Counting the levels of an attractive power law

In the continuum in three dimensions, H = −∇² + V(r) (ħ = 1, mass ½), with V(r) = −1/r^(3/4). For E = −0.03, −0.04 and −0.07, limit the number N(ℓ) of levels below E with angular momentum ℓ, and the total Σ(2ℓ + 1)N(ℓ).

Limits and their constants are rounded outwards to the digits shown (lower ones down, upper ones up), before being turned into whole counts. The tables' limits and the percentages come from the printed numbers.

In t = ln r, N(ℓ) counts the levels of −d²/dt² − q below −λ², where λ = ℓ + ½ and q = r²(E − V). At E = −0.03, q = r^(5/4) − 0.03r², which peaks at r ≈ 57 and vanishes at 107. As q ≤ 59.16 ≤ 8.5², only ℓ ≤ 7 can count (Hardy). Each nodal interval needs its own share of ∫q₊^p dt, where q₊ = max(q, 0) (Bargmann for p = 1, otherwise Glaser–Martin–Grosse–Thirring):
∫q₊ dt ≈ 103.57, times 1/2, gives N ≤ 51.79/λ
∫q₊² dt ≈ 4126.0, times 3/16, gives N ≤ 773.7/λ³
∫q₊⁴ dt ≈ 9954100, times 945/8192, gives N ≤ 1149000/λ⁷
∫√q₊ dt ≈ 20.815, times 2/π, gives N ≤ 13.26, as V is monotonic (Calogero–Cohn)
Solvable wells in t, with y ∝ r^b, give both limits. Morse's c + A(2y − y²) has ⌈(√A − √(λ² − c))/|b| − ½⌉ levels. A negative count means none. Interval arithmetic proves:
(a) Aimed at ℓ = 0, y = (r/57)^(5/4) allows q ≥ 59(2y − y²), so N ≥ ⌈5.644 − 4λ/5⌉.
(b) Aimed at ℓ = 0, y = r/57 allows q ≤ 60(2y − y²), so N ≤ ⌈7.246 − λ⌉.
The table has the three integral limits that depend on λ, which are to be rounded down, and the lettered ones, which are to be rounded up. Then come the range that all the limits prove, Calogero and Cohn's included, and the true N from a validated node count.
ℓ | p=1 | p=2 | p=4 | (a) | (b) | proved | N
0 | 103.6 | 6190 | 148000000 | 5.24 | 6.75 | 6–7 | 6
1 | 34.6 | 230 | 67300 | 4.44 | 5.75 | 5–6 | 5
2 | 20.8 | 49.6 | 1890 | 3.64 | 4.75 | 4–5 | 5
3 | 14.8 | 18.1 | 179 | 2.84 | 3.75 | 3–4 | 4
4 | 11.6 | 8.50 | 30.8 | 2.04 | 2.75 | 3 | 3
5 | 9.42 | 4.66 | 7.55 | 1.24 | 1.75 | 2 | 2
6 | 7.97 | 2.82 | 2.35 | 0.44 | 0.75 | 1 | 1
7 | 6.91 | 1.84 | 0.87 | −0.36 | −0.25 | 0 | 0
The total, 136, is bracketed by 6 + 15 + 20 + 21 + 27 + 22 + 13 = 124 and 7 + 18 + 25 + 28 + 27 + 22 + 13 = 140. For ℓ ≤ 7, Bargmann alone allows 782, and all the integrals 350. Numerically, as λ rises from ½, N drops at λ ≈ 1.37, 2.56, 3.72, 4.87, 6.01 and 7.13. These have Σλ ≈ 25.66 and Σλ³ ≈ 765.9, which are 50% and 99% of their Lieb–Thirring limits, 51.79 and 773.7.

At E = −0.04, q = r^(5/4) − 0.04r², which peaks at r ≈ 39 and vanishes at 73.1. As q ≤ 36.63 ≤ 6.5², only ℓ ≤ 5 can count. The integrals are about 64.124, 1581.5, 1462440 and 16.378, so N ≤ 32.07/λ, 296.6/λ³, 168800/λ⁷ and 10.43.
(a) Aimed at ℓ = 0, y = (r/39)^(5/4) allows q ≥ 36(2y − y²), so N ≥ ⌈4.300 − 4λ/5⌉.
(b) Aimed at ℓ = 0, y = r/39 allows q ≤ 37(2y − y²), so N ≤ ⌈5.583 − λ⌉.
ℓ | p=1 | p=2 | p=4 | (a) | (b) | proved | N
0 | 64.2 | 2380 | 21700000 | 3.90 | 5.09 | 4–6 | 5
1 | 21.4 | 87.9 | 9880 | 3.10 | 4.09 | 4–5 | 4
2 | 12.9 | 18.99 | 277 | 2.30 | 3.09 | 3–4 | 3
3 | 9.17 | 6.92 | 26.3 | 1.50 | 2.09 | 2–3 | 2
4 | 7.13 | 3.26 | 4.52 | 0.70 | 1.09 | 1–2 | 1
5 | 5.84 | 1.79 | 1.11 | −0.10 | 0.09 | 0–1 | 0
The total, 55, is bracketed by 4 + 12 + 15 + 14 + 9 = 54 and 6 + 15 + 20 + 21 + 18 + 11 = 91.

At E = −0.07, q = r^(5/4) − 0.07r², which peaks at r ≈ 19 and vanishes at 34.7. As q ≤ 14.42 ≤ 4.5², only ℓ ≤ 3 can count. The integrals are about 25.232, 244.87, 35061 and 10.274, so N ≤ 12.62/λ, 45.92/λ³, 4045/λ⁷ and 6.55.
(a) Aimed at ℓ = 0, y = (r/19)^(5/4) allows q ≥ 14(2y − y²), so N ≥ ⌈2.493 − 4λ/5⌉.
(b) Aimed at ℓ = 0, y = r/19 allows q ≤ 15(2y − y²), so N ≤ ⌈3.373 − λ⌉.
ℓ | p=1 | p=2 | p=4 | (a) | (b) | proved | N
0 | 25.3 | 368 | 518000 | 2.09 | 2.88 | 3 | 3
1 | 8.42 | 13.7 | 237 | 1.29 | 1.88 | 2 | 2
2 | 5.05 | 2.94 | 6.63 | 0.49 | 0.88 | 1 | 1
3 | 3.61 | 1.08 | 0.63 | −0.31 | −0.12 | 0 | 0
The total is exactly 3 + 6 + 5 = 14.